Lehmann's bounds on three ³Σu⁺ levels of Li₂He₂⁸⁺ (line with spacings R, 2R and R, R = 1 bohr)

Two electrons move in the continuum around fixed nuclei: Li(1), He(1), He(2) and Li(2) lie on a line in that order, with spacings R, 2R and R, where R = 1. In atomic units Ĥ = h₁ + h₂ + 1/r₁₂, with h = −∇²/2 − 3/r_Li(1) − 2/r_He(1) − 2/r_He(2) − 3/r_Li(2). Energies omit the nuclear repulsion, 2·6/1 + 4/2 + 2·6/3 + 9/4 = 20.25. The point group is D∞h, of whose rotations about the z axis only multiples of 45° are used to sort the states. In the sector ³Σu⁺ (transforming like z), the levels are E₀ ≤ E₁ ≤ …, with each multiplet counted once. Enclose the lowest few together.

Energy bounds are rounded outwards (lower ones and ρ down, upper ones up), and certified gaps are rounded up. Heights above E₀ and their percentages come from the printed bounds.

The states of h below −2.44 are counted by the eigenvalues above 1 of its Birman–Schwinger kernel. Expanding that in 2024 Sturmians, with a bound on the rest, shows that eigenvalue number 24 is at most 0.969, so there are only 23: 5×σg + 4×σu + 3×πu + 2×πg + δg + δu. Gaussian orbitals |i⟩ approximate those, and πg + σg + πu more allow for correlation. Bounds on their residuals prove h ≥ Σ eᵢ|i⟩⟨i| − 2.44(1 − P), where P projects on all 28. These are the main ones used below, with their radius about the centre of charge, their mean inverse distance from each kind of centre (which shows where they sit) and their e:

orbital | √⟨r²⟩ | ⟨1/r_Li(1)⟩ | ⟨1/r_He(1)⟩ | e
1σg | 1.87 | 1.46 | 0.86 | −8.171
1σu | 1.89 | 1.48 | 0.85 | −8.158
2σg | 1.40 | 0.84 | 1.19 | −6.176
2σu | 1.51 | 0.90 | 1.30 | −5.839
3σg | 1.8 | 0.56 | 0.82 | −3.863
3σu | 2.6 | 0.56 | 0.50 | −3.421
4σg | 2.0 | 0.60 | 0.63 | −3.340

Without repulsion a configuration has its bare energy, the sum of its e. A state with an electron outside P is only known to lie above −8.171 − 2.44 = −10.611, a ceiling on every bound from these orbitals. Bazley's projection restores part of the repulsion: by Cauchy–Schwarz, 1/r₁₂ is at least the operator that is (Q r₁₂ Q)⁻¹ on a set Q of configurations and 0 elsewhere, so that replacement lowers every level.

Alone in Q, a configuration is lifted by 1/⟨r₁₂⟩, which is less than its true ⟨1/r₁₂⟩, while the others stay at their bare energies. The lowest few are:

sector | configuration | bare | ⟨r₁₂⟩ | bare + 1/⟨r₁₂⟩ | ⟨1/r₁₂⟩
³Σu⁺ | 1σg 1σu | −8.171 − 8.158 = −16.329 | 3.599 | −16.05 | 0.287
³Σu⁺ | 1σu 2σg | −8.158 − 6.176 = −14.334 | 2.162 | −13.87 | 0.612
³Σu⁺ | 1σg 2σu | −8.171 − 5.839 = −14.010 | 2.160 | −13.55 | 0.640
³Σu⁺ | 1σu 3σg | −8.158 − 3.863 = −12.021 | 2.394 | −11.60 | 0.535
³Σu⁺ | 2σg 2σu | −6.176 − 5.839 = −12.015 | 2.460 | −11.61 | 0.471
³Σu⁺ | 1σg 3σu | −8.171 − 3.421 = −11.592 | 2.863 | −11.24 | 0.472
³Σu⁺ | 1σu 4σg | −8.158 − 3.340 = −11.498 | 2.525 | −11.10 | 0.517

That projection supplies a ρ ≤ Eₙ. Take the lowest n Ritz functions ψ of K correlated Gaussians, with upper bounds λ and residuals r = (Ĥ − λ)ψ. If their matrix of (Ĥ − x)(Ĥ − ρ) has k negative eigenvalues, then at least k levels lie between x and ρ, so Eₙ₋ₖ > x. That is Lehmann's bound. Even with half its kinetic energy, h is certified to stay above −16.6. So with T the electrons' kinetic energy and any s > 0, Ĥ + c ≥ (T + s)/2 for c = 33.2 + s/2. Dividing the product by Ĥ + c gives a weighted bound, in which (ρ + c)μ takes the place of ‖r‖² when x is near λ, for a certified μ ≥ 2⟨r|(T + s)⁻¹|r⟩. For comparison, "one by one" estimates the gap from applying that to single functions from the top down, each taking as its ρ the better of the result for the level above and Bazley's bound on it.

³Σu⁺ has 6·4 (σg⊗σu) + 4·3 (πu⊗πg) + 1·1 (δg⊗δu) = 37 configurations. With Q made from the lowest orbitals:

orbitals | size of Q | E₀ ≥ | E₁ ≥ | E₂ ≥ | E₃ ≥
2 | 1 | −16.052 | −14.334 | −14.010 | −12.021
3 | 2 | −16.047 | −14.010 | −13.860 | −12.021
4 | 4 | −16.045 | −13.872 | −13.351 | −12.021
8 | 5 | −16.044 | −13.872 | −13.351 | −12.021
11 | 13 | −16.044 | −13.868 | −13.319 | −11.583
23 | 27 | −16.044 | −13.867 | −13.312 | −11.577
25 | 30 | −16.044 | −13.866 | −13.311 | −11.577
28 | 37 | −16.044 | −13.866 | −13.308 | −11.575

Take n = 3, ρ = −11.575, s = 10 and c = 38.2. In brackets is each Ritz value's gap to its weighted lower bound, with both rounded outwards:

K | λ₀ | λ₁ | λ₂ | seconds
12 | −15.961 (0.876) | −13.734 (2.595) | −13.106 (2.851) | 0.9
24 | −16.019 (0.244) | −13.823 (0.670) | −13.224 (0.959) | 2.1
48 | −16.0371 (0.0392) | −13.852 (0.114) | −13.252 (0.178) | 5.1
96 | −16.0397 (0.0045) | −13.8565 (0.0134) | −13.257 (0.026) | 16
192 | −16.04002 (0.00047) | −13.8570 (0.0014) | −13.2584 (0.0027) | 52
384 | −16.040050 (0.000044) | −13.85705 (0.00015) | −13.25849 (0.00029) | 210

At K = 384, the certified gaps compare with the estimates from the matrix's diagonal alone:

level | ‖r‖²/(ρ − λ) | unweighted gap | μ(ρ + c)/(ρ − λ) | weighted gap | one by one
E₀ | 0.651/4.465050 ≈ 0.15 | 0.15 | 7.16×10⁻⁶·26.625/4.465050 ≈ 4.3×10⁻⁵ | 0.000044 | 8.0×10⁻⁵
E₁ | 0.557/2.28205 ≈ 0.24 | 0.25 | 1.13×10⁻⁵·26.625/2.28205 ≈ 0.00013 | 0.00015 | 0.00047
E₂ | 0.636/1.68349 ≈ 0.38 | 0.38 | 1.81×10⁻⁵·26.625/1.68349 ≈ 0.00029 | 0.00029 | 0.00029

level | leading configurations (uncertified) | best enclosure | height above E₀
E₀ | 1σg 1σu over 99% | [−16.040094, −16.040050] | —
E₁ | 1σu 2σg 78%, 1σg 2σu 21% | [−13.85720, −13.85705] | [2.182850, 2.183044] (±0.0044%)
E₂ | 1σg 2σu 77%, 1σu 2σg 21% | [−13.25878, −13.25849] | [2.781270, 2.781604] (±0.0060%)